The spin population of Ge in GeAs from energy bounds alone

GeAs has a bond of 2.26 Å, with z pointing from Ge to As. Ĥ is the Coulomb Hamiltonian of 9 electrons (56 more are frozen) in 8 orbitals: 12σ² 13σ² 14σ² 7π³ of Hartree–Fock (ROHF) in cc-pVTZ, and the 3 virtual combinations closest to the STO-3G space. Its rounded integrals define a finite-basis problem, not the continuum one. Energies are in mEh, with totals counted from E(ROHF) = −4309.623 Eh. The spin-averaged Fock levels are 12σ −769 (67% on As), 13σ −540 (61% on Ge), 14σ −327 (52% on Ge), 7π −300/−178, 8π 92/102 and 15σ 330 (54% on Ge). Percentages are uncertified weights of orbitals on atoms and, below, of vectors in excitations i → a of the ROHF determinant (only the largest are listed).

ψ is the lowest of 588 ²B₂ states (in C₂v), and A is the spin population of Ge, n↑ − n↓ on that atom for the largest S_z. Operators are projected on these states. Atomic orbitals are the valence STO-3G functions, projected on the active orbitals and Löwdin-orthogonalized. Enclose ⟨A⟩ in ψ from the concavity of the lowest energy of Ĥ + λA, using a sharp floor under the second level and these trial states, found anew at each λ in fixed orbitals: Ritz vectors in the Hartree–Fock determinant's Krylov spaces. Bounds are rounded outwards. Widths are taken from the printed bounds; other table entries, intermediate steps and diagnostics use unrounded values.

As exceptions, the worked example's bounds on ⟨A⟩, its δ, each λ* and ratios quoted in the text come from the printed numbers. The Ritz bound U is rounded up, and Temple's L down.

The ROHF value is 0.219. A's spectrum lies between A₋ = −3 and A₊ = 4. With ψ as a trial state, the lowest ²B₂ level of Ĥ + λ(A − 0.22) obeys E₀(λ) ≤ E₀(0) + λ(⟨A⟩ − 0.22). So ⟨A⟩ is enclosed by a Ritz bound U ≥ E₀(0) and Temple's L = E − σ²/(β − E) ≤ E₀(±λ), where E and σ are a trial state's mean energy and spread. β is the second level (at λ = 0, 93% 7π → 8π) rounded down, and is proved by an untimed Cholesky factorization after lifting the lowest state. λ is in mEh.

Krylov 6 (6 functions) has U = −60.26. At λ = 20, L = −61.731 − 20.883²/(81 + 61.731) ≈ −64.79, so ⟨A⟩ ≥ 0.22 + (−64.79 + 60.26)/20 ≈ −0.01. At λ = −20, L = −60.980 − 18.303²/(70 + 60.980) ≈ −63.54, so ⟨A⟩ ≤ 0.22 + (−60.26 + 63.54)/20 ≈ 0.39.
λ | E | σ | β | L | ⟨A⟩
−100 | −91.02 | 49.1 | 31 | −110.78 | ≤ 0.73
−50 | −66.83 | 31.6 | 65 | −74.43 | ≤ 0.51
−20 | −60.98 | 18.3 | 70 | −63.54 | ≤ 0.39
−10 | −60.34 | 16.3 | 72 | −62.35 | ≤ 0.43
−5 | −60.23 | 16.0 | 74 | −62.15 | ≤ 0.60
0 | −60.26 | 16.2 | 75 | −62.21 | –
5 | −60.43 | 16.9 | 77 | −62.51 | ≥ −0.23
10 | −60.73 | 18.0 | 78 | −63.06 | ≥ −0.06
20 | −61.73 | 20.9 | 81 | −64.79 | ≥ −0.01
50 | −67.85 | 30.3 | 91 | −73.62 | ≥ −0.05
100 | −85.85 | 34.9 | 103 | −92.31 | ≥ −0.11

Summed over excited states, the uncertified curvature −E₀″(0) is χ = 2×0.619²/136 (93% 7π → 8π) + 2×0.192²/234 (75% 7π → 8π) + 2×0.250²/373 (65% 14σ → 15σ) + … ≈ 0.00664. If the uncertainty δ = U − L(0) = 1.95 and χ stayed constant, ±λ would give a width of 2δ/λ + χλ, which is least, 0.32, at λ* = √(3.90/0.00664) ≈ 24. Of the actual 0.40, rounding aside, about 58% comes from the errors of L, 34% from curvature and the rest from the error of U. Upper bounds E cannot replace L: doing so at λ = ±2 would claim [0.1949, 0.2057], and miss the true 0.1920.

For each trial space, trying round λ in a range set by λ*, the excitation gap and A's spread, and with the width in units of 0.0267, the distance from ROHF's 0.2187 to the uncertified true 0.1920:
trial | dimension | ms each | δ | λ* | best λ tried | lower | upper | width
ROHF | 1 | <0.1 | 680 | 450 | 200, −50 | A₋ | A₊ | 260
Krylov 2 | 2 | 0.4 | 79 | 150 | 200, −100 | −0.8 | 2.0 | 100
Krylov 4 | 4 | 0.7 | 8.4 | 50 | ±50 | −0.22 | 0.69 | 34
Krylov 6 | 6 | 1 | 1.9 | 24 | ±20 | −0.01 | 0.39 | 15
Krylov 8 | 8 | 1 | 0.38 | 11 | ±10 | 0.10 | 0.27 | 6.4
Krylov 12 | 12 | 2 | 0.016 | 2.2 | ±2 | 0.176 | 0.206 | 1.1
Krylov 16 | 16 | 3 | 0.00086 | 0.51 | ±0.5 | 0.1885 | 0.1954 | 0.26

From Krylov 6 to Krylov 16, δ shrinks 2200-fold and the width 58-fold. The ROHF value, 0.21869, is first excluded by Krylov 12, and Krylov 16 proves that correlation in this space lowers ⟨A⟩ by 0.0232 to 0.0302. ⟨A⟩ is positive, as Krylov 8 is the first to prove. Of the uncertified shift, −0.0267, changes of spin occupation (chiefly 12σ +0.003, 7π −0.021 and 8π +0.018) supply 0.0121. The other −0.0388 is off-diagonal, A_pq times the spin density matrix, with its largest terms from 7π–8π (2×0.469×(−0.0510) ≈ −0.048), 7π–8π (2×0.413×0.0320 ≈ 0.026) and 14σ–15σ (2×0.383×(−0.0142) ≈ −0.011).

Varying Ge–As, with new orbitals but λ kept near its best value above, Krylov 16 gives:
Ge–As | ROHF value | β − U | δ | λ | lower | upper
2.26 Å | 0.219 | 136 | 0.00086 | ±0.5 | 0.1885 | 0.1954
2.60 Å | 0.103 | 97 | 0.012 | ±2 | 0.017 | 0.046
3.10 Å | 0.028 | 64 | 0.27 | ±2 | −0.37 | −0.08
3.60 Å | 0.005 | 47 | 6.7 | ±2 | −3.6 | 3.3

So ⟨A⟩ falls at each step up to 3.10 Å, and it has opposite signs at 2.60 Å and 3.10 Å.